Driven two-mode Jaynes–Cummings model with a Stark term: bounds on ⟨σz⟩

A doublet (σz = ±1, σ₊ = σ₋† = |↑⟩⟨↓|) couples to untruncated oscillators a and b. In units of a's quantum,
H = a†a + b†b + 0.5σz − 0.5σz a†a + 0.1(abσ₊ + a†b†σ₋) + 0.25(σ₊ + σ₋).
Enclose ⟨σz⟩ in the lowest of the states that H connects to |0,0,↓⟩ (no quanta in a, none in b).

Bounds are rounded outwards (lower ones down, upper ones up), and pivots are rounded down. Widths come from the printed numbers.

abσ₊ annihilates |0,0,↓⟩, and σ₊ and a†b†σ₋ alternately generate |0,0,↓⟩, |0,0,↑⟩, |1,1,↓⟩, |1,1,↑⟩, |2,2,↓⟩, …. In this chain d(n) = ⟨n|H|n⟩ and β(n) = ⟨n−1|H|n⟩², counting sites from 0.
|j,j,↓⟩: d(2j) = j + j − 0.5 + 0.5j = 2.5j − 0.5, β(2j) = 0.01j².
|j,j,↑⟩: d(2j+1) = j + j + 0.5 − 0.5j = 1.5j + 0.5, β(2j+1) = 0.0625.
Thus d = −0.5, 0.5, 2, 2, 4.5, 3.5, 7, 5, … and β = 0, 0.0625, 0.01, 0.0625, 0.04, 0.0625, 0.09, 0.0625, ….

The lowest state is a trial state for H + εσz, whose lowest level therefore obeys E(ε) ≤ E(0) + ε⟨σz⟩. So E(0) is needed from above, and E(±ε) from below. The state ψ = (100, −24, 1) has Σψ² = 10577 and Σdψ² = −5000 + 288 + 2 = −4710, and the links subtract 2(2400√0.0625 + 24√0.01) ≥ 1204.8, so ⟨H⟩ ≤ (−4710 − 1204.8)/10577 ≤ −0.5592. Its own value of σz, (−10000 + 576 − 1)/10577 ≈ −0.891, is no bound.

For ε = 0.05, d(2j) = 2.5j − 0.55 and d(2j+1) = 1.5j + 0.55. For any weight q > 0, a link can lower the energy by at most qψ(n)² + (β/q)ψ(n−1)², by a completed square. So H ≥ diag R, with R(n) = d(n) − q(n) − β(n+1)/q(n+1) and q(0) = 0. The weights q(2j) = j and q(2j+1) = 1 give
R(2j) = 2.5j − 0.55 − j − 0.0625 = 1.5j − 0.6125,
R(2j+1) = 1.5j + 0.55 − 1 − 0.01(j+1) = 1.49j − 0.46.
Beyond site 3, R(n) ≥ R(4) = 2.3875 ≥ x = −0.6045, so there the pivots of H − x, eliminated inwards by p(n) = d(n) − x − β(n+1)/p(n+1), are at least q(n). From q(4) = 2, rounding down:
p(3): 2.6545 − 0.04/2 → 2.6345
p(2): 2.5545 − 0.0625/2.6345 → 2.5307
p(1): 1.1545 − 0.01/2.5307 → 1.1505
p(0): 0.0545 − 0.0625/1.1505 → 0.0001
All are positive, so E(0.05) ≥ −0.6045.

For ε = −0.05, d(2j) = 2.5j − 0.45 and d(2j+1) = 1.5j + 0.45. The same q gives R(2j) = 1.5j − 0.5125 and R(2j+1) = 1.49j − 0.56. Beyond site 3, R(n) ≥ R(5) = 2.42 ≥ x = −0.5152, and from q(4) = 2:
p(3): 2.4652 − 0.04/2 → 2.4452
p(2): 2.5652 − 0.0625/2.4452 → 2.5396
p(1): 0.9652 − 0.01/2.5396 → 0.9612
p(0): 0.0652 − 0.0625/0.9612 → 0.0001
So E(−0.05) ≥ −0.5152.

Hence ⟨σz⟩ ≥ (−0.6045 + 0.5592)/0.05 = −0.906 and ⟨σz⟩ ≤ (−0.5592 + 0.5152)/0.05 = −0.88. With more digits in the energies:
last site kept | ε | lower | upper | width/range of σz
1 | ±0.1 | −0.914 | −0.865 | 0.025
1 | ±0.01 | −0.95 | −0.83 | 0.060
1 | ±0.001 | −1.43 | −0.36 | 0.54
3 | ±0.1 | −0.910 | −0.872 | 0.019
3 | ±0.01 | −0.8956 | −0.8918 | 0.0019
3 | ±0.001 | −0.89393 | −0.89352 | 2.1e-4
5 | ±0.1 | −0.910 | −0.872 | 0.019
5 | ±0.01 | −0.8956 | −0.8918 | 0.0019
5 | ±0.001 | −0.89391 | −0.89354 | 1.9e-4

The curvature −E″(0) ≈ 0.36 adds about 0.36|ε| to the width at small ε, while errors in the energies are divided by |ε|. From the row with last site 5 and ε = ±0.001, −0.89391 ≤ ⟨σz⟩ ≤ −0.89354.